The fourth gap of the optical superlattice −6 cos 2x − 6 cos 6x − 8 cos 8x

An atom on the infinite line has H = −d²/dx² + V with V = −6 cos 2x − 6 cos 6x − 8 cos 8x, of period π, in recoil units. Bound the gap between bands 4 and 5.

Bounds are rounded outwards (lower ones down, upper ones up). Percentages, and bounds on the gap for this V, come from the printed numbers.

V is even, so by Floquet theory gap n lies between the levels aₙ and bₙ that grow out of cos nx and sin nx. Here they are a₄ and b₄, of period π. Adding the amplitudes gives V ≥ v = −20.

a₄ is the third level among 1, cos 2x, cos 4x, …, where
V × 1 = −6 cos 2x − 6 cos 6x − 8 cos 8x
V cos 2x = −3 − 6 cos 4x − 4 cos 6x − 3 cos 8x − 4 cos 10x
V cos 4x = −6 cos 2x − 4 cos 4x − 3 cos 6x − 3 cos 10x − 4 cos 12x
V cos 6x = −3 − 4 cos 2x − 3 cos 4x − 3 cos 8x − 3 cos 12x − 4 cos 14x
Twice the mean of f(H − E)g, for f and g up to cos 6x, is the matrix

  [−2E, −6, 0, −6]
  [−6, 4 − E, −6, −4]
  [0, −6, 12 − E, −3]
  [−6, −4, −3, 36 − E]

At E = 15.43 its pivots in Gaussian elimination (exact in sign) are −30.9, −10.3, 0.0776 and −0.745. As three are negative, min–max gives a₄ < 15.43. On the omitted waves H − E ≥ q² + v − E, where q ≥ 8 is the wave number. So the Schur complement is at least the matrix minus Σ uuᵀ/(q² + v − E), with u each wave's column of couplings. For the lower bound take E = 15.29:

omitted | u | denominator
cos 8x | (−8, −3, 0, −3) | 64 − 20 − 15.29 = 28.71
cos 10x | (0, −4, −3, 0) | 100 − 20 − 15.29 = 64.71
cos 12x | (0, 0, −4, −3) | 144 − 20 − 15.29 = 108.71
cos 14x | (0, 0, 0, −4) | 196 − 20 − 15.29 = 160.71

The entries that change are
(1, 1): −30.58 − 64/28.71 ≈ −32.80919
(1, 2): −6 − 24/28.71 ≈ −6.83595
(1, 4): −6 − 24/28.71 ≈ −6.83595
(2, 2): −11.29 − 9/28.71 − 16/64.71 ≈ −11.85074
(2, 3): −6 − 12/64.71 ≈ −6.18544
(2, 4): −4 − 9/28.71 ≈ −4.31348
(3, 3): −3.29 − 9/64.71 − 16/108.71 ≈ −3.57626
(3, 4): −3 − 12/108.71 ≈ −3.11039
(4, 4): 20.71 − 9/28.71 − 9/108.71 − 16/160.71 ≈ 20.21417

The pivots become −32.8, −10.4, 0.0932 and 1.52. As only two are negative, a₄ ≥ 15.29.

b₄ is the second level among sin 2x, sin 4x, sin 6x, …, where
V sin 2x = 4 sin 6x − 3 sin 8x − 4 sin 10x
V sin 4x = 4 sin 4x − 3 sin 6x − 3 sin 10x − 4 sin 12x
V sin 6x = 4 sin 2x − 3 sin 4x − 3 sin 8x − 3 sin 12x − 4 sin 14x
V sin 8x = −3 sin 2x − 3 sin 6x − 3 sin 10x − 3 sin 14x − 4 sin 16x
Up to sin 8x the matrix is

  [4 − E, 0, 4, −3]
  [0, 20 − E, −3, 0]
  [4, −3, 36 − E, −3]
  [−3, 0, −3, 64 − E]

At E = 19.48 its pivots are −15.5, 0.520, 0.246 and −12.9. As two are negative, b₄ < 19.48. For the lower bound take E = 19.12:

omitted | u | denominator
sin 10x | (−4, −3, 0, −3) | 100 − 20 − 19.12 = 60.88
sin 12x | (0, −4, −3, 0) | 144 − 20 − 19.12 = 104.88
sin 14x | (0, 0, −4, −3) | 196 − 20 − 19.12 = 156.88
sin 16x | (0, 0, 0, −4) | 256 − 20 − 19.12 = 216.88

The entries that change are
(1, 1): −15.12 − 16/60.88 ≈ −15.382812
(1, 2): 0 − 12/60.88 ≈ −0.197109
(1, 4): −3 − 12/60.88 ≈ −3.197109
(2, 2): 0.88 − 9/60.88 − 16/104.88 ≈ 0.579613
(2, 3): −3 − 12/104.88 ≈ −3.114416
(2, 4): 0 − 9/60.88 ≈ −0.147832
(3, 3): 16.88 − 9/104.88 − 16/156.88 ≈ 16.692199
(3, 4): −3 − 12/156.88 ≈ −3.076492
(4, 4): 44.88 − 9/60.88 − 9/156.88 − 16/216.88 ≈ 44.601026

The pivots become −15.4, 0.582, 0.517 and 6.30. As only one is negative, b₄ ≥ 19.12.

So 3.69 ≤ b₄ − a₄ ≤ 4.19. With other numbers of waves in each sector:

waves | a₄ | b₄ | uncertainty/gap | time
3 | [14.93, 15.49] | [19.12, 19.49] | 24% | 2 ms
4 | [15.29, 15.43] | [19.12, 19.48] | 13% | 2 ms
5 | [15.30, 15.42] | [19.15, 19.36] | 8.5% | 14 ms
6 | [15.30, 15.42] | [19.1822, 19.1876] | 3.2% | 7 ms
7 | [15.31807, 15.31856] | [19.18273, 19.18327] | 0.027% | 2 ms
8 | [15.318114, 15.318195] | [19.18274, 19.18309] | 0.011% | 2 ms
9 | [15.318114, 15.318191] | [19.182764, 19.182842] | 0.0040% | 2 ms
10 | [15.318116, 15.318154] | [19.1827682, 19.1827697] | 0.0010% | 2 ms

The gap therefore lies in [3.8646142, 3.8646537].

Perturbatively, a₄ − b₄ is about twice the amplitude for scattering from wave number −4 to 4. Keeping only forward steps:
−4 → −2 → 0 → 2 → 4: (−3)×(−3)×(−3)×(−3)/(12×16×12) ≈ 0.0352
−4 → −2 → 4: (−3)×(−3)/12 ≈ 0.750
−4 → 2 → 4: (−3)×(−3)/12 ≈ 0.750
−4 → 4: −4
Twice their sum is about −4.93, which is 1.28 times the true value.

Changing one amplitude:

amplitude of cos 8x | a₄ − b₄
8 | [9.20, 9.21]
0 | [2.56, 2.57]
−4 | [−0.667, −0.666]
−8 | [−3.87, −3.86]
−16 | [−10.3, −10.2]
−24 | [−16.7, −16.6]

The change of sign proves that gap 4 closes for some amplitude between −4 and 0.